Casimir bounds for a Heisenberg magnet on a graph of five sites and five bonds

Site i has spin sᵢ and spin vector Sᵢ (ħ = 1). Enclose the lowest eigenvalue E₀ of
  (a) H = 2S₁·S₂ + 2S₁·S₃ + 2S₂·S₃ + S₃·S₄ + 2S₄·S₅, with all spins 1
  (b) H = S₁·S₂ + S₁·S₃ + S₂·S₃ + S₃·S₄ + S₄·S₅, with spin 2 on sites 1, 2 and 4; 1 on sites 3 and 5
  (c) H = S₁·S₂ + S₁·S₃ + S₂·S₃ + S₃·S₄ + S₄·S₅, with all spins 1/2
  (d) H = 4S₁·S₂ + 4S₁·S₃ + S₂·S₃ + 2S₃·S₄ + 4S₄·S₅, with all spins 3/2

(a) Giving each term its own lowest eigenvalue, E₀ ≥ −18. Larger blocks can do better, and the addition of angular momenta solves some of them.

If the spins of two groups of sites add up to p ≥ q, the scalar product of their spin vectors is at least −q(p + 1). Allowing stars (a site with some of its neighbours), write H as the sum of the left sides in
  2S₄·S₅ ≥ −2·1·2 = −4
  S₁·(S₂ + S₃) ≥ −1·3 = −3
  S₂·(S₁ + S₃) ≥ −3
  S₃·(S₁ + S₂ + S₄) ≥ −1·4 = −4
The shared terms add up: 1 + 1 = 2 for S₁·S₂, S₁·S₃, S₂·S₃. So E₀ ≥ −14.

Over all pairs of a group with total spin S, Σ Sᵢ·Sⱼ = [S(S+1) − Σ sᵢ(sᵢ+1)]/2. Allowing fully connected groups, write H as the sum of the left sides in
  S₄·S₅ ≥ −1·2 = −2
  S₄·(S₃ + S₅) ≥ −3
  2[S₁·S₂ + S₁·S₃ + S₂·S₃] ≥ 2(0 − 3·2)/2 = −6
Here 1 + 1 = 2 for S₄·S₅. So E₀ ≥ −11.

For an upper bound, take the state with
  S₄ and S₃ + S₅ (spin 2) coupled to spin 1 up, with scalar product −3 and ⟨S₃ᶻ⟩ = ⟨S₅ᶻ⟩ = 3/4, ⟨S₄ᶻ⟩ = −1/2
  the singlet S₁·S₂ = −2
In a group of sites at its largest spin p, Sᵢ acts as sᵢ/p times the group's spin, and an inner bond gives sᵢsⱼ. The moments follow from a rule: if spins p and q are coupled to total spin S with Sᶻ = S, the first has the mean z component [S(S+1) + p(p+1) − q(q+1)]/(2S + 2). A bond between separate factors of the state gives ⟨Sᵢᶻ⟩⟨Sⱼᶻ⟩. This gives ⟨H⟩ = 2·(−2) − 3/2 + 2·(−3/2) = −17/2 = −8.5.

Hence −11 ≤ E₀ ≤ −8.5, a gap of 29% of the trial energy's depth below the spectrum's mean (at 0). Numerically (uncertified) E₀ ≈ −10.3498, so the upper bound has 74% of the slack.

(b) Term by term, E₀ ≥ −18.

Allowing stars, write H as the sum of the left sides in
  (1/2)S₄·S₅ ≥ −(1/2)·1·3 = −3/2
  (1/2)S₁·(S₂ + S₃) ≥ −(1/2)·2·4 = −4
  (1/2)S₂·(S₁ + S₃) ≥ −4
  (1/2)S₃·(S₁ + S₂ + S₄) ≥ −(1/2)·1·7 = −7/2
  (1/2)S₄·(S₃ + S₅) ≥ −(1/2)·2·3 = −3
Here 1/2 + 1/2 = 1 for S₄·S₅, S₁·S₂, S₁·S₃, S₂·S₃, S₃·S₄. So E₀ ≥ −16.

Allowing fully connected groups, write H as the sum of the left sides in
  S₄·(S₃ + S₅) ≥ −2·3 = −6
  S₁·S₂ + S₁·S₃ + S₂·S₃ ≥ (0 − 2·6 − 2)/2 = −7
So E₀ ≥ −13.

For an upper bound, take the state with
  S₃ + S₅ (spin 2) and S₄ coupled to spin 0, with scalar product −6
  the singlet S₁·S₂ = −6
This gives ⟨H⟩ = −6 − 3 − 3 = −12.

Hence −13 ≤ E₀ ≤ −12, a gap of 8.3% of the trial energy's depth below the spectrum's mean (at 0). Numerically E₀ ≈ −12.0000, so the lower bound has all of the slack.

(c) Term by term, E₀ ≥ −15/4.

Allowing stars, write H as the sum of the left sides in
  (1/2)S₄·S₅ ≥ −(1/2)·(1/2)·(3/2) = −3/8
  (1/2)S₁·(S₂ + S₃) ≥ −(1/2)·(1/2)·2 = −1/2
  (1/2)S₂·(S₁ + S₃) ≥ −1/2
  (1/2)S₃·(S₁ + S₂ + S₄) ≥ −(1/2)·(1/2)·(5/2) = −5/8
  (1/2)S₄·(S₃ + S₅) ≥ −1/2
Here 1/2 + 1/2 = 1 for S₄·S₅, S₁·S₂, S₁·S₃, S₂·S₃, S₃·S₄. So E₀ ≥ −5/2 = −2.5.

Allowing fully connected groups, write H as the sum of the left sides in
  S₄·(S₃ + S₅) ≥ −(1/2)·2 = −1
  S₁·S₂ + S₁·S₃ + S₂·S₃ ≥ (3/4 − 3·(3/4))/2 = −3/4
So E₀ ≥ −7/4 = −1.75.

For an upper bound, take the state with
  S₃ + S₅ (spin 1) and S₄ coupled to spin 1/2 up, with scalar product −1 and ⟨S₃ᶻ⟩ = ⟨S₅ᶻ⟩ = 1/3, ⟨S₄ᶻ⟩ = −1/6
  the singlet S₁·S₂ = −3/4
This gives ⟨H⟩ = −3/4 − 1/2 − 1/2 = −7/4 = −1.75. The bounds meet, so E₀ = −7/4 = −1.75.

(d) Term by term, E₀ ≥ −225/4.

Allowing stars, write H as the sum of the left sides in
  (5/2)S₄·S₅ ≥ −(5/2)·(3/2)·(5/2) = −75/8
  (7/2)S₁·(S₂ + S₃) ≥ −(7/2)·(3/2)·4 = −21
  (1/2)S₂·(S₁ + S₃) ≥ −(1/2)·(3/2)·4 = −3
  (1/2)S₃·(S₁ + S₂ + S₄) ≥ −(1/2)·(3/2)·(11/2) = −33/8
  (3/2)S₄·(S₃ + S₅) ≥ −(3/2)·(3/2)·4 = −9
Here 5/2 + 3/2 = 4 for S₄·S₅; 7/2 + 1/2 = 4 for S₁·S₂, S₁·S₃; 1/2 + 1/2 = 1 for S₂·S₃; 1/2 + 3/2 = 2 for S₃·S₄. So E₀ ≥ −93/2 = −46.5.

Allowing fully connected groups, write H as the sum of the left sides in
  2S₄·S₅ ≥ −2·(3/2)·(5/2) = −15/2
  3S₁·(S₂ + S₃) ≥ −3·(3/2)·4 = −18
  2S₄·(S₃ + S₅) ≥ −2·(3/2)·4 = −12
  S₁·S₂ + S₁·S₃ + S₂·S₃ ≥ (3/4 − 3·(15/4))/2 = −21/4
Here 2 + 2 = 4 for S₄·S₅; 3 + 1 = 4 for S₁·S₂, S₁·S₃. So E₀ ≥ −171/4 = −42.75.

For an upper bound, take the state with
  S₁ and S₂ + S₃ (spin 3) coupled to spin 3/2 up, with scalar product −6 and ⟨S₁ᶻ⟩ = −9/10, ⟨S₂ᶻ⟩ = ⟨S₃ᶻ⟩ = 6/5
  the singlet S₄·S₅ = −15/4
This gives ⟨H⟩ = 4·(−3) + 4·(−3) + 9/4 + 4·(−15/4) = −147/4 = −36.75.

Hence −42.75 ≤ E₀ ≤ −36.75, a gap of 16% of the trial energy's depth below the spectrum's mean (at 0). Numerically E₀ ≈ −39.6445, so the lower bound has 52% of the slack.